Two-electron density-matrix bounds for calicene (C₈H₆), (12e, 12o)

The model geometry is planar C2v, with these bond lengths in Å: C1–C2, C4–C5 1.35; C1–C5 1.44; C2–C3, C3–C4 1.45; C3–C6 1.33; C6–C7, C6–C8 1.44; C7–C8 1.33; C1–H1, C5–H4 1.08; C2–H2, C4–H3 1.07; C7–H5, C8–H6 1.06. Angles: C2–C3–C6 127°, H2–C2–C3 124°, H5–C7–C6 149°, H1–C1–C2 127°. H is the Coulomb Hamiltonian of 12 electrons in the 12 natural orbitals of a ¹A₁ CASSCF/6-31G solution, with 21 inner orbitals (12 a₁, 9 b₂) kept full. This finite model is defined by its integrals in double precision, and its lower bounds say nothing about the continuum.

Orbitals (C2v labels; main atomic weights):
1 (a₁): σ(C3–C6); C3 2p 34%, C6 2p 28%, C6 2s 22%
2 (a₁): σ(C7–C8); C7/C8 2p 79%, C7/C8 2s 13%
3 (b₁): π(C–C); C3 2p 34%, C6 2p 24%, C2/C4 2p 23%
4 (b₁): π(C–C); C7/C8 2p 56%, C1/C5 2p 19%
5 (b₁): π(C–C); C1/C5 2p 38%, C7/C8 2p 29%, C3 2p 20%
6 (a₂): π(C1–C2, C4–C5); C2/C4 2p 66%, C1/C5 2p 33%
7 (b₁): π*(C1–C2, C4–C5); C2/C4 2p 46%, C1/C5 2p 29%
8 (a₂): π*(C7–C8); C7/C8 2p 99%
9 (a₂): π*(C–C); C1/C5 2p 66%, C2/C4 2p 33%
10 (b₁): π*(C–C); C3 2p 44%, C6 2p 33%
11 (b₂): σ*(C7–C8); C7/C8 2p 59%, C7/C8 2s 34%
12 (a₁): σ*(C3–C6); C6 2s 33%, C3 2p 27%, C3 2s 23%

The determinant Φ with occupations |222222000000⟩ lies at −306.1538 hartree. E is H's lowest singlet eigenvalue, in millihartree (mEh) from there, and −E will be called the correlation energy. How closely does each positivity condition bound E, and what does it forbid?

Energy bounds are rounded outwards (lower ones down, upper ones up). The gaps and percentages that follow come from the printed numbers, and are rounded down where marked ≥.

⟨H⟩ is linear in the one- and two-electron density matrices (the moments), so its minimum under conditions that every state obeys is a lower bound, here certified in interval arithmetic. The minimizing moments are called the optimum. With annihilators a, occupations n = a†a and their total N, ⟨B†B⟩ ≥ 0 for any linear combination B of monomials aa (D), a†a† (Q) or a†a (G). For aaa (T1) or a†aa (T2), the three-electron terms cancel in ⟨B†B + BB†⟩ ≥ 0. The moments are spin-invariant, and obey the sum rules ⟨X(N − 12)⟩ = ⟨XS_z⟩ = 0 for X = 1 or a†a. So the 12 electrons form 21 singlet and 45 triplet pairs, as do the 12 holes. The 1,464 distinct moments fill blocks of these sizes.
operators | A₁ | A₂ | B₁ | B₂
D, Q, spin 0 | 28 | 14 | 18 | 18
D, Q, spin 1 | 16 | 14 | 18 | 18
G, spin 0 | 44 | 28 | 36 | 36
G, spin 1 | 44 | 28 | 36 | 36
T1, spin 1/2 | 143 | 143 | 153 | 133
T1, spin 3/2 | 55 | 55 | 49 | 61
T2, spin 1/2 | 432 | 432 | 464 | 400
T2, spin 3/2 | 198 | 198 | 202 | 194

H couples Φ by V = 59 mEh to a function with occupations |222220200000⟩ that lies Δ = 426 above it, so those two alone reach about Δ/2 − √(V² + Δ²/4) = −8.0. Full CI (57,088 ¹A₁ functions) gives a state Ψ with the leading weights |222222000000⟩ 0.835, |222220200000⟩ 0.021, |222211101000⟩ 0.014, |222112020000⟩ 0.012, |222121101000⟩ 0.010, |222022020000⟩ 0.0079 and occupations 1.984, 1.976, 1.956, 1.935, 1.907, 1.890, 0.123, 0.071, 0.069, 0.050, 0.023, 0.017. Ψ proves E ≤ −165.936 and is numerically exact, so a lower bound's gap to that is its own slack. Among cheaper upper bounds, CISD (193 functions) gives −146.6, CISDT (1,523 functions) gives −148.2 and CISDTQ (7,198 functions) gives −164.72.

In the ladder, Pauli caps each spin orbital at one electron. An eigenvalue is the least value of a condition's mean square over B with coefficients of norm 1, and the last column has those below −10⁻⁵ of the next two conditions, at each optimum.
conditions | E ≥ | gap | gap over −E | seconds | eigenvalues
D | −9734 | 9568.064 | 5766% | 1.1 | Q −5.0, G −30
D+Pauli | −6546 | 6380.064 | 3845% | 1.1 | Q −1.0, G −8.9
DQ | −3744 | 3578.064 | 2156% | 1.1 | G −5.0, T1 −0.50
DG | −197.7 | 31.764 | 19% | 1.5 | Q −0.050, T1 −0.052
DQG | −190.7 | 24.764 | 15% | 1.6 | T1 −0.017, T2 −0.031
DQG+T1 | −173.53 | 7.594 | 4.6% | 4.7 | T2 −0.0072
DQG+T2 | −166.696 | 0.760 | 0.46% | 39 | T1 −0.00006
DQG+T1+T2 | −166.691 | 0.755 | 0.45% | 45 | –

D alone lets orbital 2 [σ(C7–C8)] hold 5.98 electrons, and Pauli closes 33% of the D gap.

The D+Pauli optimum violates Q, for example on orbital 1 [σ(C3–C6)]. For B = a†₁↑a†₁↓, B†B = (1−n₁↑)(1−n₁↓) = 1 − n₁↑ − n₁↓ + n₁↑n₁↓ has the mean 0.003 in Ψ, but −0.903 in that optimum. In all, Q closes 44% of the D+Pauli gap. Imposing this inequality alone gives E ≥ −6498, or 1.7% of the gain from Q.

The DQ optimum violates G, for example on orbitals 11 [σ*(C7–C8)] and 12 [σ*(C3–C6)]. For B = a†₁₁↑a₁₂↓, B†B = (1−n₁₁↑)n₁₂↓ = n₁₂↓ − n₁₁↑n₁₂↓ has the mean 0.008 in Ψ, but −0.839 in that optimum. In all, G closes 99.3% of the DQ gap. Imposing this inequality alone gains next to nothing. All of G on these 2 orbitals gains next to nothing.

The DG optimum violates Q, for example on orbitals 5 [π(C–C)], 6 [π(C1–C2, C4–C5)] and 7 [π*(C1–C2, C4–C5)]. Take B₁ = a†₇↑a†₇↓, B₂ = a†₆↑a†₆↓ and B₃ = a†₅↑a†₅↓.
rounded mean of | Ψ | DG
B₁†B₁ = (1−n₇↑)(1−n₇↓) = 1 − n₇↑ − n₇↓ + n₇↑n₇↓ | 0.913 | 0.896
B₂†B₂ = (1−n₆↑)(1−n₆↓) = 1 − n₆↑ − n₆↓ + n₆↑n₆↓ | 0.036 | 0.029
B₃†B₃ = (1−n₅↑)(1−n₅↓) = 1 − n₅↑ − n₅↓ + n₅↑n₅↓ | 0.019 | 0.019
B₁†B₂ = a₇↓a₇↑a†₆↑a†₆↓ = a†₆↑a†₆↓a₇↓a₇↑ | −0.145 | −0.126
B₁†B₃ = a₇↓a₇↑a†₅↑a†₅↓ = a†₅↑a†₅↓a₇↓a₇↑ | −0.076 | −0.115
B₂†B₃ = a₆↓a₆↑a†₅↑a†₅↓ = a†₅↑a†₅↓a₆↓a₆↑ | 0.013 | −0.011
For B = B₁ + 3B₂ + 3B₃, the last column gives ⟨B†B⟩ = 0.896 + 9×0.029 + 9×0.019 − 6×0.126 − 6×0.115 − 18×0.011 = −0.316, against 0.316 in Ψ. In all, Q closes 22% of the DG gap. Imposing this 3×3 block alone gains next to nothing. All of Q on these 3 orbitals gains next to nothing.

The DQG optimum violates T1, for example on orbitals 2 [σ(C7–C8)], 8 [π*(C7–C8)] and 11 [σ*(C7–C8)]. Take B₁ = a₁₁↑a₈↑a₂↓ and B₂ = a₁₁↑a₈↓a₂↑ (braces are anticommutators).
rounded mean of | Ψ | DQG
{B₁†, B₁} = n₂↓n₈↑n₁₁↑ + (1−n₂↓)(1−n₈↑)(1−n₁₁↑) = 1 − n₂↓ − n₈↑ − n₁₁↑ + n₂↓n₈↑ + n₂↓n₁₁↑ + n₈↑n₁₁↑ | 0.0037 | 0.0002
{B₂†, B₂} = n₂↑n₈↓n₁₁↑ + (1−n₂↑)(1−n₈↓)(1−n₁₁↑) | 0.0020 | −0.0009
{B₁†, B₂} = [n₁₁↑ + (1−n₁₁↑)]a†₂↓a†₈↑a₈↓a₂↑ = a†₂↓a†₈↑a₈↓a₂↑ | 0.0017 | 0.0034
The last column's −0.0009 for B₂ is already impossible, and the cross term makes it worse. For B = B₁ − B₂, ⟨B†B + BB†⟩ = 0.0002 − 0.0009 − 2×0.0034 = −0.0075, against 0.0023 in Ψ. In all, T1 closes 69% of the DQG gap. Imposing this 2×2 block alone gains next to nothing. All of T1 on these 3 orbitals gains next to nothing.

The DQG optimum violates T2, for example on orbitals 7 [π*(C1–C2, C4–C5)] and 9 [π*(C–C)]. For B = a†₉↓a₉↑a₇↑, {B†, B} = n₇↑n₉↑(1−n₉↓) + (1−n₇↑)(1−n₉↑)n₉↓ = n₉↓ + n₇↑n₉↑ − n₇↑n₉↓ − n₉↑n₉↓ has the mean 0.004 in Ψ, but −0.003 in that optimum. In all, T2 closes 97% of the DQG gap. Imposing this inequality alone gains next to nothing. All of T2 on these 2 orbitals gains next to nothing.

The DQG+T1 optimum violates T2, for example on orbitals 2 [σ(C7–C8)], 8 [π*(C7–C8)], 11 [σ*(C7–C8)] and 12 [σ*(C3–C6)]. Take B₁ = a†₈↓a₈↑a₂↑, B₂ = a†₁₂↓a₁₂↑a₂↑ and B₃ = a†₁₁↓a₁₁↑a₂↑.
rounded mean of | Ψ | DQG+T1
{B₁†, B₁} = n₂↑n₈↑(1−n₈↓) + (1−n₂↑)(1−n₈↑)n₈↓ = n₈↓ + n₂↑n₈↑ − n₂↑n₈↓ − n₈↑n₈↓ | 0.00799 | 0.00981
{B₂†, B₂} = n₂↑n₁₂↑(1−n₁₂↓) + (1−n₂↑)(1−n₁₂↑)n₁₂↓ | 0.00432 | 0.00323
{B₃†, B₃} = n₂↑n₁₁↑(1−n₁₁↓) + (1−n₂↑)(1−n₁₁↑)n₁₁↓ | 0.00129 | 0.00144
{B₁†, B₂} = [n₂↑ + (1−n₂↑)]a†₈↑a†₁₂↓a₁₂↑a₈↓ = a†₈↑a†₁₂↓a₁₂↑a₈↓ | 0.00000 | 0.00015
{B₁†, B₃} = [n₂↑ + (1−n₂↑)]a†₈↑a†₁₁↓a₁₁↑a₈↓ = a†₈↑a†₁₁↓a₁₁↑a₈↓ | −0.00291 | −0.00372
{B₂†, B₃} = [n₂↑ + (1−n₂↑)]a†₁₁↓a†₁₂↑a₁₂↓a₁₁↑ = a†₁₁↓a†₁₂↑a₁₂↓a₁₁↑ | 0.00000 | 0.00109
For B = B₁ − B₂ + 3B₃, the last column gives ⟨B†B + BB†⟩ = 0.00981 + 0.00323 + 9×0.00144 − 2×0.00015 − 6×0.00372 − 6×0.00109 = −0.00316, against 0.00646 in Ψ. In all, T2 closes 90% of the DQG+T1 gap. Imposing this 3×3 block alone gains next to nothing. All of T2 on these 4 orbitals gains next to nothing.

The optima's moments, here and above, are uncertified. In this selection, n with no arrow counts both spins, and S is an orbital's spin.
rounded mean of | Ψ | DQG+T1+T2 | DQG+T1 | DQG | DQ
n₁ | 1.984 | 1.984 | 1.982 | 1.980 | 1.000
n₂ | 1.976 | 1.976 | 1.972 | 1.973 | 1.000
n₃ | 1.956 | 1.955 | 1.955 | 1.945 | 1.000
n₄ | 1.935 | 1.934 | 1.933 | 1.926 | 1.000
n₅ | 1.907 | 1.905 | 1.896 | 1.884 | 1.000
n₆ | 1.890 | 1.889 | 1.881 | 1.868 | 1.000
n₇ | 0.123 | 0.125 | 0.137 | 0.149 | 1.000
n₈ | 0.071 | 0.072 | 0.078 | 0.089 | 1.000
n₉ | 0.069 | 0.069 | 0.072 | 0.079 | 1.000
n₁₀ | 0.050 | 0.051 | 0.052 | 0.061 | 1.000
n₁₁ | 0.023 | 0.024 | 0.025 | 0.026 | 1.000
n₁₂ | 0.017 | 0.017 | 0.018 | 0.020 | 1.000
a†₇↑a†₇↓a₆↓a₆↑ | −0.145 | −0.145 | −0.138 | −0.116 | 0.002
a†₈↑a†₈↓a₄↓a₄↑ | −0.094 | −0.094 | −0.096 | −0.095 | −0.004
a†₉↑a†₉↓a₆↓a₆↑ | −0.081 | −0.082 | −0.082 | −0.098 | 0.000
S₇·S₉ | −0.023 | −0.023 | −0.021 | −0.019 | −0.011
S₄·S₅ | −0.013 | −0.013 | −0.011 | −0.010 | −0.353

So −166.691 ≤ E ≤ −165.936. CISD provably holds at least 146.6/190.7 ≥ 76.8% of the correlation energy by DQG, and 146.6/166.691 ≥ 87.9% by DQG+T1+T2.